Relaxation rate of a facilitated spin chain with a softened constraint

In equilibrium the sites of an infinite chain independently hold 0 or 1, with probabilities 2/3 and 1/3. Site i is redrawn at rate 1 if at least one of the sets {i + 1, i + 2}, {i + 1, i + 3} and {i + 2, i + 3} holds only 1's, and at rate 1/20 otherwise. Bound the generator's gap Δ.

All bounds are rounded outwards (lower ones down, upper ones up). The percentage width comes from the printed bounds, as does the percentage after “at least”, which is rounded down.

Minus the generator is H = Σhᵢ, where hᵢ = g(1 − average over site i), and the rate g depends on the context, which is written with a dot for that site. Comparison with independent sites gives Δ ≥ 1/20.

On 2 free sites (in parentheses) between fixed ones, the nonzero blocks of H are
(00,01,10,11)000 (and 1 more with this spectrum): [[2,−1,−1,0], [−2,3,0,−1], [−2,0,3,−1], [0,−2,−2,4]]/60, eigenvalues 0, 1/20 (×2), 1/10
(00,01,10,11)010 (and 1 more with this spectrum): [[2,−1,−1,0], [−2,22,0,−20], [−2,0,3,−1], [0,−40,−2,42]]/60, characteristic polynomial x(20x − 1)(600x² − 660x + 41), eigenvalues 0, 1/20, (33 − √843)/60, (33 + √843)/60
(00,01,10,11)011 (and 1 more with this spectrum): [[21,−20,−1,0], [−40,60,0,−20], [−2,0,22,−20], [0,−40,−40,80]]/60, characteristic polynomial x(x − 1)(60x² − 123x + 25), eigenvalues 0, 0.229, 1, 1.82
(00,01,10,11)110 (and 1 more with this spectrum): [[2,−1,−1,0], [−2,3,0,−1], [−2,0,3,−1], [0,−2,−2,4]]/3, eigenvalues 0, 1 (×2), 2

On 3 free sites, the slowest blocks of H are
(000,001,010,011,100,101,110,111)000 (and 1 more with this spectrum): [[3,−1,−1,0,−1,0,0,0], [−2,4,0,−1,0,−1,0,0], [−2,0,4,−1,0,0,−1,0], [0,−2,−2,24,0,0,0,−20], [−2,0,0,0,4,−1,−1,0], [0,−2,0,0,−2,5,0,−1], [0,0,−2,0,−2,0,5,−1], [0,0,0,−40,0,−2,−2,44]]/60, characteristic polynomial x(20x − 1)²(10x − 1)²(18000x³ − 22500x² + 3630x − 137), eigenvalues 0, 1/20 (×2), 0.0569, 1/10 (×2), 0.125, …
(000,001,010,011,100,101,110,111)010: [[3,−1,−1,0,−1,0,0,0], [−2,23,0,−20,0,−1,0,0], [−2,0,4,−1,0,0,−1,0], [0,−40,−2,62,0,0,0,−20], [−2,0,0,0,4,−1,−1,0], [0,−2,0,0,−2,24,0,−20], [0,0,−2,0,−2,0,5,−1], [0,0,0,−40,0,−40,−2,82]]/60, eigenvalues 0, 1/20, 0.0641, (33 − √843)/60, 0.116, …

Upper bounds. A test function Σₓe^(ikx)uₓ gives Δ ≤ f/S, its Dirichlet form over its variance, per site. Below, [w] is 1 where the string w occurs and 0 elsewhere. For u = [00000] at k = 0, f sums probability × rate × |change|² over one direction of each move that contributes: 0000(1→0)0000 256/19683 × 1/30 × 25; 0000(1→0)0001 128/19683 × 1/30 × 16; 0000(1→0)001 64/6561 × 1/30 × 9; 0000(1→0)010 64/6561 × 1/30 × 4; 0000(1→0)011 32/6561 × 2/3 × 4; 0000(1→0)100 64/6561 × 1/30 × 1; 0000(1→0)101 32/6561 × 2/3 × 1; 0000(1→0)11 16/2187 × 2/3 × 1; 1000(1→0)0000 128/19683 × 1/30 × 16; 1000(1→0)0001 64/19683 × 1/30 × 9; 1000(1→0)001 32/6561 × 1/30 × 4; 1000(1→0)010 32/6561 × 1/30 × 1; 1000(1→0)011 16/6561 × 2/3 × 1; 100(1→0)0000 64/6561 × 1/30 × 9; 100(1→0)0001 32/6561 × 1/30 × 4; 100(1→0)001 16/2187 × 1/30 × 1; 10(1→0)0000 32/2187 × 1/30 × 4; 10(1→0)0001 16/2187 × 1/30 × 1; 1(1→0)0000 16/729 × 1/30 × 1. S is the Fourier sum of the covariances at all distances, and both come from unrounded values. The best few distinct bounds from each length of string, with k the best multiple of π/2 or π/3 for each u:
u | mean | covariance at distance 0, 1, … | k | S | f | Δ ≤
[0] | 2/3 | 2/9 | 0 | 2/9 | 16/243 | 8/27
[00] | 4/9 | 20/81, 8/81 | 0 | 4/9 | 356/3645 | 89/405
[10] | 2/9 | 14/81, −4/81 | π | 22/81 | 44/729 | 2/9
[000] | 8/27 | 152/729, 80/729, 32/729 | 0 | 376/729 | 886/10935 | 0.158
[100] | 4/27 | 92/729, −16/729, −16/729 | π/2 | 124/729 | 322/10935 | 161/930
[0000] | 16/81 | 1040/6561, 608/6561, 320/6561, 128/6561 | 0 | 3152/6561 | 728/10935 | 0.139
[00000] | 32/243 | 0.114, 0.0704, 0.0412, 0.0217, … | 0 | 0.398 | 0.0536 | 0.135
[000000] | 64/729 | 0.0801, 0.0508, 0.0313, 0.0183, … | 0 | 0.308 | 0.0423 | 0.138
Optimizing u on 2, 3, 7, 9 sites (2, 4, 64, 256 parameters, 0.4 s) gives Δ ≤ 0.2193, 0.150, 0.0964, 0.0923.

Lower bounds. Let εₘ be the least nonzero level of m consecutive terms with the worst fixed boundary. Terms more than 3 apart commute, so their products are ≥ 0, and ‖h‖ ≤ 1. Squaring the block and adding its translates, as Knabe did, then gives Δ ≥ (mεₘ − 3²)/(m − 3), which no length below makes positive. More flexibly, a semidefinite program makes Σᵢⱼhᵢhⱼ/(m − |i − j|) − γΣhᵢ/m + Y⊗1 − 1⊗Y ≥ 0 on the block, where Y acts on the excited states of m − 1 terms, within each class of strings that they connect. Over all translates Y cancels and only distant products are missing, so H² ≥ γH and Δ ≥ γ.
m | largest matrix | εₘ ≥ | that boundary | unknowns in Y | γ | seconds
4 | 16 | 1/20 | …000 | 224 | fails (≈ −0.22) | 0.06
5 | 32 | 1/20 | …000 | 960 | fails (≈ −0.035) | 0.3
6 | 64 | 1/20 | …000 | 3968 | 0.0526 | 11
7 | 128 | 0.049999 | …000 | – | not run | 0.06
8 | 256 | 0.049999 | …000 | – | not run | 0.3

What mattered at m = 6. Each version of that inequality is limited by a worst block state (uncertified), whose products at distance 0, 1, … add up to about the best γ, in units of its energy. With Y = 0 it has ≈0, ≈0, 64, 7, 5, 24% of its energy on successive terms, whereas Y forces equal shares.
version | % of its energy in the leading contexts | products by distance | γ
Y = 0 | ·011: 47, ·000: 13, ·101: 11, ·010: 11, the rest: 18 | 0.660, 0.148, −0.321, −0.760, ≈0, ≈0 | none
no products beyond distance 3 | ·000: 29, ·100: 15, ·011: 14, ·101: 13, the rest: 29 | 0.399, −0.061, −0.132, −0.259 | none
full | ·000: 34, ·100: 16, ·101: 12, ·011: 12, the rest: 26 | 0.3493, −0.0539, −0.0912, −0.1931, 0.0230, 0.0187 | 0.0526

So 0.0526 ≤ Δ ≤ 0.0923, a width of 43% of the upper bound. The level ε₈ ≤ 0.050001, with ≈0, ≈0, ≈0, ≈0, ≈0, ≈0, 33, 67% of its energy on successive terms (averaged over its degenerate states), lies at least 4.9% below Δ: the ends put it inside the bulk gap.